³³S in the d5/2–s1/2–d3/2 shell model with a contact force, spin 11/2

³³S is modelled as eight protons and nine neutrons outside an inert ¹⁶O core, in the finite basis of the orbits 0d5/2, 1s1/2 and 0d3/2 at ε = 0, 0.9 and 5.1 MeV. They interact only through the contact force −C b³ δ(r₁ − r₂), for oscillator orbitals of length b, with C = 60 MeV. Bound E, the lowest of the 1,476 levels with spin I = 11/2.

Bounds are rounded outwards (lower ones down, upper ones up). Gaps come from the printed numbers, and each set of other percentages is rounded to sum to 100%, counting any unlisted rest.

Diagonal elements of the interaction V, in MeV:
d5/2–d5/2, J = 0…5: −3.00, −1.63, −0.69, −0.91, −0.29, −1.43
d5/2–s1/2, J = 2, 3: −0.48, −1.19 (T = 0) and −0.71, 0 (T = 1)
d5/2–d3/2, J = 1…4: −3.60, −1.43, −0.74, −1.43 (T = 0) and 0, −0.34, 0, −1.14 (T = 1)
s1/2–s1/2, J = 0, 1: −2.44, −2.44
s1/2–d3/2, J = 1, 2: −1.19, −0.71 (T = 0) and 0, −0.48 (T = 1)
d3/2–d3/2, J = 0…3: −2.00, −1.20, −0.40, −1.20
Between J = 0 pairs in d5/2, s1/2, d3/2, V ≈ [−3.00, −1.03, −2.45; −1.03, −2.44, −0.84; −2.45, −0.84, −2.00].

Average over all determinants of protons (d5/2)⁶ (s1/2)², neutrons (d5/2)⁶ (s1/2)² (d3/2)¹. Pair counts times means of the unrounded V, isospin 0 then 1, are 21·(−1.2857) + 45·(−0.6000) for d5/2–d5/2, 12·(−0.8929) + 36·(−0.2976) for d5/2–s1/2, 3·(−1.5000) + 9·(−0.5000) for d5/2–d3/2, 3·(−2.4405) + 3·(−2.4405) for s1/2–s1/2 and 1·(−0.8929) + 3·(−0.2976) for s1/2–d3/2. With Σε = 8.7, this centroid, taken without regard to spin, is −92.16.

H is the sum over 136 pairs of V + (ε₁ + ε₂)/16, whose lowest eigenvalues, with their (J, T), are at least −5.349 (0, 1), −5.340 (1, 0), −2.119 (3, 0) and −2.007 (2, 1). So E ≥ 136·(−5.349) ≥ −727.47. By Sasaki's bound one pair state holds at most (17 − 1)/2 = 8 pairs, so filling the multiplets gives E ≥ 24·(−5.349) + 24·(−5.340) + 56·(−2.119) + 32·(−2.007) ≥ −439.43.

Minimizing ⟨H⟩ over two-body density matrices that obey necessary conditions gives a lower bound. Coupled to good angular momentum, the matrix has 63 entries, with ⟨I²⟩ = 143/4 (which fixes the spin only on average) and ⟨T²⟩ ≥ 3/4. D, Q and G require ⟨O†O⟩ ≥ 0 for O = aa, a†a† and a†a, and T1 and T2 require ⟨O†O + OO†⟩ ≥ 0 for a†a†a† and a†a†a, in blocks labelled by the rank and isospin of O. Where a row's optimum clearly violates a block not yet imposed, one is named.
conditions | blocks, largest size | E ≥ | gap | violated eigenvalue | time
D | 10, 5 | −488.37 | 7169% | G(1, 0): −24 | 40 ms
DQ | 20, 5 | −128.99 | 717% | G(1, 0): −1.8 | 50 ms
DG | 22, 8 | −99.03 | 179% | Q(0, 1): −0.24 | 90 ms
DQG | 32, 8 | −96.05 | 125% | T2(3/2, 1/2): −0.14 | 0.1 s
+T1 | 45, 22 | −96.02 | 125% | T2(3/2, 1/2): −0.12 | 0.2 s
+T2 | 60, 66 | −93.54 | 80% | – | 0.9 s
From above, diagonalization (3,303 states, 0.7 s) gives −89.07. So −93.54 ≤ E ≤ −89.07 MeV, with the lower bound from the +T2 row, whose own certificate isn't printed. Gaps to that upper bound are shares of 5.57 MeV, the depth of V's lowest eigenvalue.

In the trial state, the DQG certificate's squares make up its gap of 6.98 MeV (G 78%, Q 22%). Of its 12 G blocks, these matter most. Listed, from unrounded values, are the lowest eigenvalue at the DQ optimum, the MeV lost if the block is dropped, its squares' value in the trial state, and the main transitions in its leading square.
block | eigenvalue | loss | value | transitions
(1, 0) | −1.75 | 7.9 | 0.94 | 56% d3/2→d5/2, 16% d3/2→d3/2, 14% s1/2→s1/2
(1, 1) | −0.75 | 3.1 | 1.59 | 50% d3/2→d5/2, 24% d5/2→d5/2, 14% s1/2→s1/2
(2, 0) | −1.50 | 2.2 | 0.88 | 38% d3/2→s1/2, 27% s1/2→d5/2, 27% d5/2→s1/2
(3, 0) | −1.29 | 2.0 | 1.88 | 41% d5/2→d5/2, 35% d3/2→d5/2, 19% d3/2→d3/2
(2, 1) | −0.30 | 0.022 | 0.10 | 72% d3/2→d5/2, 9% s1/2→d5/2, 9% d3/2→s1/2
(0, 1) | −0.81 | 0.020 | 0.04 | 73% s1/2→s1/2, 27% d5/2→d5/2

The orbits' occupations (uncertified), and the number of pairs in the fullest J = 0 isotriplet:
optimum | d5/2 | s1/2 | d3/2 | pairs
DQ | 8.55 | 2.60 | 5.86 | 14.35
DQG | 10.21 | 3.50 | 3.30 | 3.44
+T1 | 10.17 | 3.51 | 3.32 | 3.38
+T2 | 10.09 | 3.75 | 3.16 | 3.03
diagonalization | 10.53 | 3.91 | 2.56 | 2.91

The lowest level of each of these spins, with the same H, has these two lower bounds and upper bound:
I | DQG | +T2 | E ≤
1/2 | −100.13 | −98.51 | −92.33
3/2 | −99.81 | −98.24 | −95.60
5/2 | −99.25 | −97.61 | −92.67
7/2 | −98.46 | −96.63 | −91.14
9/2 | −97.41 | −95.26 | −91.47
11/2 | −96.05 | −93.54 | −89.07
13/2 | −94.39 | −91.46 | −85.92
These figures can't order I = 1/2, 5/2 or 7/2 against I = 3/2. Above the I = 3/2 level, I = 9/2 lies at 0.34 to 6.77, I = 11/2 lies at 2.06 to 9.17 and I = 13/2 lies at 4.14 to 12.32 MeV.